Sum-rule bounds on the frontier π polarizability of trans-cinnamic acid

trans-Cinnamic acid, C₉H₈O₂, has the SMILES OC(=O)/C=C/c1ccccc1, whose order numbers its heavy atoms. It is held planar, with these (y, z) in Å: O1 (−0.98, 4.27), C2 (0.07, 3.40), O3 (1.22, 3.78), C4 (−0.39, 2.00), C5 (0.51, 1.00), C6 (0.24, −0.44), C7 (1.33, −1.33), C8 (1.14, −2.71), C9 (−0.16, −3.23), C10 (−1.25, −2.36), C11 (−1.06, −0.98), H on O1 (−0.59, 5.16). The other hydrogens lie on the outer bisectors, with C–H = 1.09 Å. Ĥ is the Coulomb Hamiltonian of 8 of its 12 valence π electrons (70 electrons in all are frozen) in 8 orbitals: π₃² π₄² π₅² π₆² of Hartree–Fock (RHF) in 6-31G, and the lowest 4 of the 5 virtual π combinations closest to the STO-3G space. Its rounded integrals define a finite-basis problem, not the continuum one. Energies are in Eh, with totals counted from E(RHF) = −495.006 Eh. The Fock levels are π₃ −0.484 (46% on O1), π₄ −0.422 (28% on C5), π₅ −0.351, π₆ −0.322 (24% on C4), π₇ 0.128 (24% on C5), π₈ 0.221, π₉ 0.244 (25% on C2) and π₁₀ 0.351 (27% on C4). Percentages are uncertified weights of orbitals on atoms and, below, of vectors in excitations i → a of the RHF determinant (only the largest are listed).

ψ is the lowest of 1764 ¹A′ states (in Cs). An excited state n, at ω above it, has strength s = |⟨n|Z|ψ⟩|², where Z sums the electrons' coordinates. Bound α_zz = 2Σs/ω, and likewise α_yy, in atomic units, from the sums m_k = Σsωᵏ, which are expectation values in ψ, and a sharp floor under ω. Bounds are rounded outwards. Widths are taken from the printed bounds; other table entries, intermediate steps and diagnostics use unrounded values.

Z takes ψ into 1763 excited ¹A′ states, as 61% π₆ → π₇ and 22% π₅ → π₈. The lowest (51% π₅ → π₇) has ω ≥ Δ = 0.297. Both ψ and Δ come from an untimed diagonalization, and are then verified. The sums are m₀ = 9.42329, m₁ = 3.34494, m₂ = 1.26146 and m₃ = 0.520888. Putting every ω at Δ gives Unsöld's α_zz ≤ 2m₀/Δ = 18.847/0.297 ≈ 63.5. The mean is a₁ = m₁/m₀ = 0.35496, so by convexity α_zz ≥ 18.847/0.35496 ≈ 53.0. With the variance b₁² = m₂/m₀ − a₁² ≈ 0.00787, the worst case is a 2×2 matrix with elements a₁, b₁ and a* that has one level at Δ. That needs a* = 0.297 + 0.00787/(0.35496 − 0.297) ≈ 0.433, so α_zz ≤ 18.847/(0.35496 − 0.00787/0.4327) ≈ 56.0. From m₃ the true element is a₂ ≈ 0.6314, and 18.847/(0.35496 − 0.00787/0.6314) ≈ 55.02 is a lower bound again. In general the sums through m_2k fix k Lanczos steps, and α_zz = 2m₀/(a₁ − b₁²/(a₂ − b₂²/…)). As the derivatives of 1/ω alternate in sign, this is too low when cut off after a_k (Gauss), and too high when closed by the a* that puts a pole at Δ (Radau):
k | a_k | b_k | a* | α_zz ≥ | ≤ | width/middle
1 | 0.3550 | 0.08869 | 0.4327 | 53.0 | 56.0 | 5.5%
2 | 0.6314 | 0.3272 | 0.8358 | 55.02 | 55.54 | 0.94%
3 | 1.048 | 0.3564 | 0.8948 | 55.414 | 55.490 | 0.14%
4 | 1.304 | 0.5109 | 0.9343 | 55.463 | 55.479 | 0.029%

The 4 steps take 15 ms. At k = 2, Gauss puts the rounded strengths 8.677 at 0.329 and 0.746 at 0.657, and Radau 5.946 at 0.297, 3.427 at 0.445 and 0.050 at 1.080. The uncertified spectrum's main lines are 5.93 at 0.300 (86% π₆ → π₇), 0.244 at 0.384 (39% π₆ → π₈) and 2.03 at 0.435 (50% π₅ → π₈). Radau's pole at Δ gives 72% of its bound, but the real level only 0.23% of α_zz. The upper side has 13% of the unrounded slack. The oscillator strengths sum to 2m₁ = 6.69, against 8 active electrons.

Y takes ψ into 1763 excited ¹A′ states, as 20% π₆ → π₈, 16% π₅ → π₉ and 12% π₅ → π₇. The lowest (51% π₅ → π₇) has ω ≥ Δ = 0.297. Here m₀ = 6.979, so α_yy ≤ 13.96/0.297 ≈ 47.0, and then:
k | a_k | b_k | a* | α_yy ≥ | ≤ | width/middle
1 | 0.4788 | 0.08569 | 0.3374 | 29.1 | 30.6 | 5.0%
2 | 0.7166 | 0.2939 | 0.5247 | 29.79 | 29.99 | 0.67%
3 | 0.8779 | 0.3011 | 0.5536 | 29.894 | 29.923 | 0.097%

By each table's last row, the difference α_zz − α_yy lies in [25.540, 25.585], and its sign is settled at k = 1. At a frequency ν < 0.297, 2/ω becomes 1/(ω − ν) + 1/(ω + ν). At k = 4, the ν² coefficient of α_zz lies in [524.9, 527.2], and α_zz(ν) in:
ν | k = 1 | k = 2 | k = 4
0.089 | [56.6, 60.8] | [59.23, 60.14] | [59.985, 60.027]
0.18 | [71.4, 83.6] | [77.7, 81.9] | [80.98, 81.36]
0.27 | [125, 273] | [164, 256] | [223, 248]